Ground-state energy in 11 dimensions of jellium with the Riesz repulsion 1/r²

Identical classical particles lie in 11 dimensions at mean density 1, with the pair energy v(r) = 1/r². A uniform neutralizing background removes the k = 0 Fourier component. Bound e₀, the infimum of the energy per particle e over all periodic configurations, with any cell and any number of particles in it.

Bounds are rounded outwards (lower ones down, upper ones up). Gaps come from the printed bounds.

The potential is a mixture of Gaussians, v = ∫ exp(−τr²) dμ with dμ = dτ. Each is positive and has a positive transform, so it contributes at least the larger of 0 and [(π/τ)^(11/2) − 1]/2, before the background is subtracted. So split v at τ = π into the narrow part s = exp(−πr²)/r² and the wide part w, with ŵ(k) = ∫₀^π (π/τ)^(11/2) exp(−π²k²/τ) dμ. Poisson summation gives
e = b + ½ Σ n s(r) + ½ Σ m ŵ(k),
where n is the mean number of partners at distance r, m ≥ 0 is the Bragg intensity at |k| > 0 (1 for each reciprocal vector of a lattice), and transforms use exp(−2πik·x). Both sums are nonnegative, as in Onsager's argument, so e₀ ≥ b = [−ŝ(0) − w(0)]/2 ≈ (−0.698132 − 3.141593)/2, which rounds down to −1.91987.

The lowest six of 10 crystals, with both sums taken over all shells and their tails bounded:
crystal | first two r (n) | ½ Σ n s | first two k (m) | ½ Σ m ŵ | e, at most
A₁₁⁺³ | 1.396 (132), 1.612 (990) | 0.1315 | 1.433 (132), 1.52 (440) | 0.2216 | −1.5667
A₁₁⁺⁴ | 1.433 (132), 1.52 (440) | 0.1295 | 1.396 (132), 1.612 (990) | 0.2288 | −1.5615
D₁₁⁺ | 1.414 (220), 1.658 (1024) | 0.1384 | 1.414 (220), 1.658 (1024) | 0.2430 | −1.5384
A₁₁⁺² | 1.345 (132), 1.648 (924) | 0.1628 | 1.357 (132), 1.487 (132) | 0.2957 | −1.4613
A₁₁⁺⁶ | 1.357 (132), 1.487 (132) | 0.16097 | 1.345 (132), 1.648 (924) | 0.30258 | −1.4563
D₁₁* | 1.065 (22), 1.506 (220) | 0.33686 | 1.328 (220), 1.878 (5302) | 0.50696 | −1.0760

The sums can't both be small. For any radial Schwartz function g, Σ n g(r) − Σ m ĝ(k) = ĝ(0) − g(0), so g ≤ s and ĝ ≥ −ŵ give Cohn and Kumar's bound e₀ ≥ b + [ĝ(0) − g(0)]/2. One shell, the same in r and k, satisfies this identity for every cubic in x = πr² times e⁻ˣ if 8x² − 90x + 195 = 0 and n = m = eˣ/((4/11)x − 1). The larger root is x = 8.320, so r = 1.6274 and n = 2028. A cubic can thus gain at most (2028/2)(9.193×10⁻⁵ + 0.0001444), which rounds up to 0.240. With x = πr² and y = πk², the transform takes x, x², x³ times e⁻ˣ to 5.5 − y, 35.75 − 13y + y², 268.125 − 146.25y + 22.5y² − y³ times e⁻ʸ. So
g = (−0.391 − 0.0292x + 0.047x² − 0.0039x³) e⁻ˣ has
ĝ = (0.0829625 − 0.011425y − 0.04075y² + 0.0039y³) e⁻ʸ.
Interval arithmetic proves both inequalities for this pair, which gains 0.23698125: e₀ ≥ −1.69.

Optimized polynomials, verified in the same way. Gaps are relative to the correlation energy, 1.567, by which the upper bound undercuts the 0 of uncorrelated particles. The shells (uncertified) are the first with a weight over 0.001 in the relaxed optimum, the cheapest n, m ≥ 0 that obey Poisson's formula to that degree. No configuration need have them.
degree | r (n) | k (m) | lower bound | gap | seconds
3 | 1.627 (2028) | 1.627 (2028) | −1.681 | 7.3% | 0.05
7 | 1.567 (1186), 2.191 (3.42×10⁴) | 1.567 (1186), 2.191 (3.42×10⁴) | −1.6334 | 4.3% | 0.06
11 | 1.552 (1038), 2.12 (2.03×10⁴) | 1.552 (1038), 2.12 (2.03×10⁴) | −1.6225 | 3.6% | 0.09
19 | 1.547 (991), 2.093 (1.65×10⁴) | 1.547 (991), 2.093 (1.65×10⁴) | −1.6188 | 3.3% | 0.1
31 | 1.547 (986), 2.089 (1.60×10⁴) | 1.547 (986), 2.089 (1.60×10⁴) | −1.6185 | 3.3% | 0.2
So −1.6185 ≤ e₀ ≤ −1.5667.

On the A₁₁⁺³ crystal, the slack n (s − g)/2 or m (ŵ + ĝ)/2 of the last g is shared as 41.0% at r = 1.396, 8.2% at r = 1.612, 3.6% at r = 1.974, 23.9% at k = 1.433, 2.0% at k = 1.52, 16.9% at k = 1.755 and 4.4% farther out.